Exact dimer ground states of the spin-(3/2, 3/2, 1) bond-alternating diamond chain

Each cell n ∈ ℤ has spins aₙ, bₙ and cₙ of lengths 3/2, 3/2 and 1 (ħ = 1), in that order. With Tₙ = aₙ + bₙ,

H = D + λV, D = Σₙ 0.5 Tₙ², V = Σₙ [cₙ·Tₙ₊₁ + 2 cₙ·Tₙ].

Singlets on these dimers have energy 0. Bracket the range −λ₋ ≤ λ ≤ λ₊ in which no state is lower.

Bounds are rounded outwards (lower ones down, upper ones up). Percentages come from the printed bounds.

If C is a spin, or a sum of spins, outside a dimer of total spin T, and has length at most ℓ, then −r T²/2 ≤ C·T ≤ ℓ T²/2, with r = 1 for ℓ = ½ and ℓ + 1 otherwise, the triplet being the worst case. H ≥ 0 as long as each dimer's term in D pays for its terms in λV.

For λ > 0, the terms of V, grouped by dimer, obey (cₙ₋₁ + cₙ)·Tₙ + cₙ·Tₙ ≥ −(3 + 2) Tₙ²/2, so λ₊ ≥ 1/5. H is also the sum of the translates of

0.5 T₂² + λ[c₁·T₂ + 2 c₂·T₂],

which on c₁…c₂ first turns negative at |λ| = 0.3333 for total spin 0, 0.2152 for 1, 0.5774 for 2 and 1.0363 for 3 (and no sooner for any other), so λ₊ ≥ 0.215.

Any state with ⟨λV⟩ < 0 wins once |λ| > ⟨D⟩/|⟨V⟩|. Trial states that gained little or nothing are left out. As a product state that repeats every two cells, couple a₁ with b₁ to a singlet, so that ⟨a₁·b₁⟩ = −15/4; couple b₂ + c₂ (spin 5/2) with a₂ to total spin 1, pointing down, so that ⟨a₂·b₂⟩ = −63/20, ⟨a₂·c₂⟩ = −21/10, ⟨bᶻ₂⟩ = −21/20, ⟨cᶻ₂⟩ = −7/10 and ⟨aᶻ₂⟩ = 3/4; point c₁ up. Per cell this has ⟨D⟩ = 3/10 and ⟨V⟩ = −3/4, so λ₊ ≤ 2/5. The best state of a finite run, with singlets and unpolarized lone spins elsewhere, gives λ₊ ≤ 1/4 on a₁b₁c₁ (total spin 0) and 0.2153 on c₁…c₂ (1). Sharing each term among its copies in a cluster, equally or optimally, gives these lower bounds on λ₊:

best cluster tried of each length | equal shares | optimized | short of 0.2153 by | time
c₁…c₂ | 0.2152 | 0.2152 | 0.046% | 0.03 s

So 0.2152 ≤ λ₊ ≤ 0.2153. The lower bound comes from the row c₁…c₂, and the upper from the finite run c₁…c₂, by separate certificates that are not printed.

For λ < 0, the terms of −V, grouped by dimer, obey −(cₙ₋₁ + cₙ)·Tₙ − cₙ·Tₙ ≥ −(2 + 1) Tₙ²/2, so λ₋ ≥ 1/3.

As a product state that repeats every cell, point a₁, b₁, c₁ up. Per cell this has ⟨D⟩ = 6 and ⟨V⟩ = 9, so λ₋ ≤ 2/3. Finite runs give λ₋ ≤ 1/2 on a₁b₁c₁ (total spin 2) and 1/3 on c₁…c₂ (3). So λ₋ = 1/3 exactly. The upper bound comes from the finite run c₁…c₂, by a separate certificate that is not printed.